Bounds from concavity in the Hubbard model on the square bilayer at n = 1/3

Spin-½ electrons move on an infinite two-dimensional lattice with sites A and B in each cell. Each cell's bonds, with the far end's cell offset in brackets, are of two types:
  α: A–A(1,0), B–B(1,0), A–A(0,1), B–B(0,1)
  β (between the layers): A–B
Each site has five bonds.

  H = −Σ_bonds t T_ij + Σ_sites U d_i,

with T_ij = Σ_σ (c†_iσ c_jσ + h.c.), n_i = n_i↑ + n_i↓ and d_i = n_i↑ n_i↓. Here t = 1 and U = 12. There are n = 1/3 electrons per site, or 2/3 per cell, and e is the ground-state energy per site. What do energy bounds at other values of U prove about w = ⟨∂H/∂U⟩ per site, in any ground state at U = 12?

Bounds on e and w are rounded outwards (lower ones down, upper ones up), and a tiny safety margin can shift even round values. Gaps come from the printed numbers.

Here w = ⟨d_i⟩, averaged over equivalent terms. The ground state at U = 12 is a trial state at any other U, so e(U) ≤ e(12) + (U − 12)w. A lower bound at a larger U therefore limits w from below, and one at a smaller U from above.

Lower bounds come from Anderson's argument. In a symmetry-averaged state equivalent terms have equal means, so one cell of H − μ Σ n_i has the same mean as any cluster operator h with the same total coefficient for each type of term. That mean is at least the lowest level of h over all particle numbers. All sites are equivalent. The coefficients are optimized on the sites A00 B00 A01 A10, and then on A00 B00 A01 B01 A10 B10 A11 B11, in 2 s a point. Sites are named by position, so B10 is site B of cell (1,0). Upper bounds are from mean-field states or strips in matrix-product states of bond dimension up to 64. The gap between the two is given relative to the energy that the upper bound gains over uncorrelated sites, filled at random so as to minimize just the on-site terms. These have energy 0.

At U = 12, with sites numbered from 1 as listed, the coefficients on four sites, at μ = −3.42, round to
  h = −4(T_13 + T_14)/2 − T_12 + 12.11 d_1 + 3.46 d_2 + 8.43(d_3 + d_4)/2 + 3.77 n_1 + 0.46 n_2 + 2.61(n_3 + n_4)/2.
With 0, 1, 2, … electrons the lowest levels are about 0.00, −0.807, −0.805, 0.28, 3.10, 7.09, 12.21, 21.00, 37.68. The proved minimum gives e ≥ [−0.8071 − 3.42 × 2/3]/2 ≥ −1.544.

At U = 24, the coefficients on four sites, at μ = −2.92, round to
  h = −4(T_13 + T_14)/2 − T_12 + 24.14 d_1 + 7.13 d_2 + 16.73(d_3 + d_4)/2 + 3.38 n_1 + 0.32 n_2 + 2.14(n_3 + n_4)/2.
The levels are about 0.00, −1.072, −1.070, −0.05, 3.64, 11.09, 20.04, 31.68, 59.68. The proved minimum gives e ≥ [−1.0724 − 2.92 × 2/3]/2 ≥ −1.510.

The table's other lower bounds, including all those on 8 sites, come from separate certificates that are not shown. Unless stated otherwise, what follows uses the better lower bound in each row.
U | lower bound, 4 sites | lower bound, 8 sites | upper bound | gap
0 | −1.667 | −1.501 | – | –
3 | −1.616 | −1.438 | – | –
6 | −1.583 | −1.397 | −0.952 | 47%
9 | −1.560 | −1.369 | – | –
12 | −1.544 | −1.350 | −0.850 | 59%
18 | −1.523 | −1.324 | – | –
24 | −1.510 | −1.308 | −0.828 | 58%
36 | −1.495 | −1.289 | – | –
48 | −1.487 | −1.279 | – | –

The chords from U = 12 are:
  to 0: w ≤ (−0.850 + 1.501)/12 ≤ 0.055
  to 3: w ≤ (−0.850 + 1.438)/9 ≤ 0.066
  to 6: w ≤ (−0.850 + 1.397)/6 ≤ 0.092
  to 9: w ≤ (−0.850 + 1.369)/3 ≤ 0.173
  to 18: w ≥ (−1.324 + 0.850)/6 ≥ −0.079
  to 24: w ≥ (−1.308 + 0.850)/12 ≥ −0.039
  to 36: w ≥ (−1.289 + 0.850)/24 ≥ −0.019
  to 48: w ≥ (−1.279 + 0.850)/36 ≥ −0.012
So −0.012 ≤ w ≤ 0.055, from U = 48 and 0. The trial state has 0.003 (uncertified). With four sites the range is −0.018 to 0.069. The short chord to 18 is not the best, and over so small a step the gap 0.5 amounts to 0.083 in w. The lower limit adds nothing to the obvious w ≥ 0.

At U = 6 the best chords go to 48 and 0: w ≥ (−1.279 + 0.952)/42 ≥ −0.008 and w ≤ (−0.952 + 1.501)/6 ≤ 0.092, against 0.028 in the trial state.
At U = 24 the best chords go to 48 and 0: w ≥ (−1.279 + 0.828)/24 ≥ −0.019 and w ≤ (−0.828 + 1.501)/24 ≤ 0.029, against 0.001 in the trial state.
These two ranges overlap, so they do not prove that w changes at all. Concavity also fills in the table: e(15) is at least the average of −1.350 and −1.324, so at least −1.337, and at most −0.850 + 3 × (0.055) ≤ −0.685.